A four-state model of the dipole moment μ_z of triplet AsH, bounded by hand

AsH has a bond of 1.54 Å, with z pointing from As to H. Take the Coulomb Hamiltonian Ĥ of 6 electrons (28 more are frozen) in 9 orbitals: 7σ² 8σ² 4π² of Hartree–Fock (ROHF) in cc-pVTZ, and the 5 virtual combinations with the largest summed exchange integrals with them. A is the dipole moment μ_z, Σqz over all charges q, about the centre of nuclear charge (in D).

Keep only the ROHF determinant Φ and the normalized parts 7σ → 2δ of ĤΦ, 8σ → 9σ of AΦ and 8σ² → 9σ² of ĤΦ. In that order, rounding defines a finite model. With rows separated by semicolons, the energy above Φ's, in 0.01 Eh, is
H = [0, 12, 0, 12; 12, 128, 0, 0; 0, 0, 84, −9; 12, 0, −9, 151],
and A = 0.271 + 0.1B, with
B = [0, 0, 45, 0; 0, 21, 0, 0; 45, 0, −12, 45; 0, 0, 45, −24].
Enclose ⟨B⟩ in the lowest eigenvector ψ of H, whose eigenvalue is E₀. Bounds are rounded outwards.

The bounds on s² and 2sΔ, and the second proof's energy U, are rounded up before they are used. Widths and the percentage come from the printed numbers.

Without its first row and column, H has Gershgorin discs that start at 128, 84 − 9 = 75 and 151 − 9 = 142. By interlacing, its second eigenvalue is at least β = 75. The discs of B give −102 ≤ B ≤ 78. A trial vector with mean energy U and variance σ² is within an angle of ψ whose sine s obeys s² ≤ σ²/(σ² + (β − U)²). If B has mean b and variance Δ² in it, splitting ψ along and across it gives b − 2sΔ − s²(b + 102) ≤ ⟨B⟩ ≤ b + 2sΔ + s²(78 − b).

Φ itself has U = b = 0, σ² = 12² + 12² = 288 and Δ² = 45² = 2025. So s² ≤ 288/(288 + 75²) ≈ 0.0488, 2sΔ ≤ 19.9, and ⟨B⟩ lies in [−25, 24].

First-order perturbation theory gives (1, −12/128, 0/84, −12/151), and 20 times that rounds to v = (20, −2, 0, −2). Then v·v = 408, Hv = (−48, −16, 18, −62) and Bv = (0, −42, 810, 48), so U = −804/408 ≈ −1.9706, σ² = 6728/408 − U² ≈ 12.607, b = −12/408 ≈ −0.029 and Δ² = 660168/408 − b² ≈ 1618. So s² ≤ 12.607/(12.607 + 76.971²) ≈ 0.00213, 2sΔ ≤ 3.72, and ⟨B⟩ lies in [−4.0, 3.9].

Correcting each entry but the first by its residual over H_ii − U gives (20, −2 + 19.9/130, −18/86, −2 + 65.9/153), and 5 times that rounds to v = (100, −9, −1, −8). Then v·v = 10146, Hv = (−204, 48, −12, 1) and Bv = (−45, −189, 4152, 147), so U = −20828/10146 ≈ −2.052829, σ² = 44065/10146 − U² ≈ 0.12899, b = −8127/10146 ≈ −0.801 and Δ² = 17298459/10146 − b² ≈ 1704. So s² ≤ 0.12899/(0.12899 + 77.053²) ≈ 2.18×10⁻⁵, 2sΔ ≤ 0.386, and ⟨B⟩ lies in [−1.19, −0.41].

A second proof needs no gap. If H + λB − L is positive, its mean in ψ gives λ⟨B⟩ ≥ L − E₀ ≥ L − U, with U = −2.0528 from the last v. Each L is just under the lowest eigenvalue of H + λB, found numerically, at the best of 12 round λ of each sign. For λ = 0.01 and L = −2.0624 that matrix is [2.0624, 12, 0.45, 12; 12, 130.2724, 0, 0; 0.45, 0, 85.9424, −8.55; 12, 0, −8.55, 152.8224]. Eliminating from the last row up, exactly but shown rounded, leaves [1.12013, 12, 1.12137; 12, 130.2724, 0; 1.12137, 0, 85.46405], then [1.10542, 12; 12, 130.2724], and finally 1.10542 − 12²/130.2724 ≈ 4×10⁻⁵. All pivots are positive, so ⟨B⟩ ≥ (−2.0624 + 2.0528)/0.01 = −0.96.

For λ = −0.01 and L = −2.0495 that matrix is [2.0495, 12, −0.45, 12; 12, 129.8395, 0, 0; −0.45, 0, 86.1695, −9.45; 12, 0, −9.45, 153.2895]. Eliminating from the last row up, exactly but shown rounded, leaves [1.1101, 12, 0.28978; 12, 129.8395, 0; 0.28978, 0, 85.58693], then [1.10912, 12; 12, 129.8395], and finally 1.10912 − 12²/129.8395 ≈ 6×10⁻⁵. All pivots are positive, so ⟨B⟩ ≤ (−2.0495 + 2.0528)/(−0.01) = −0.33.

The second proof's interval is 1.2 times narrower than the first proof's best. Together they put ⟨B⟩ in [−0.96, −0.41], and this model's ⟨A⟩ in [0.175, 0.23] D. Diagonalization (uncertified) gives E₀ = −2.0539, a second eigenvalue of 82.8 against β = 75, and ⟨B⟩ = −0.646, of whose size the width is 85%. With all ³A₂ states of these orbitals, ⟨A⟩ would be 0.25; the bounds cover neither the truncation nor the rounding.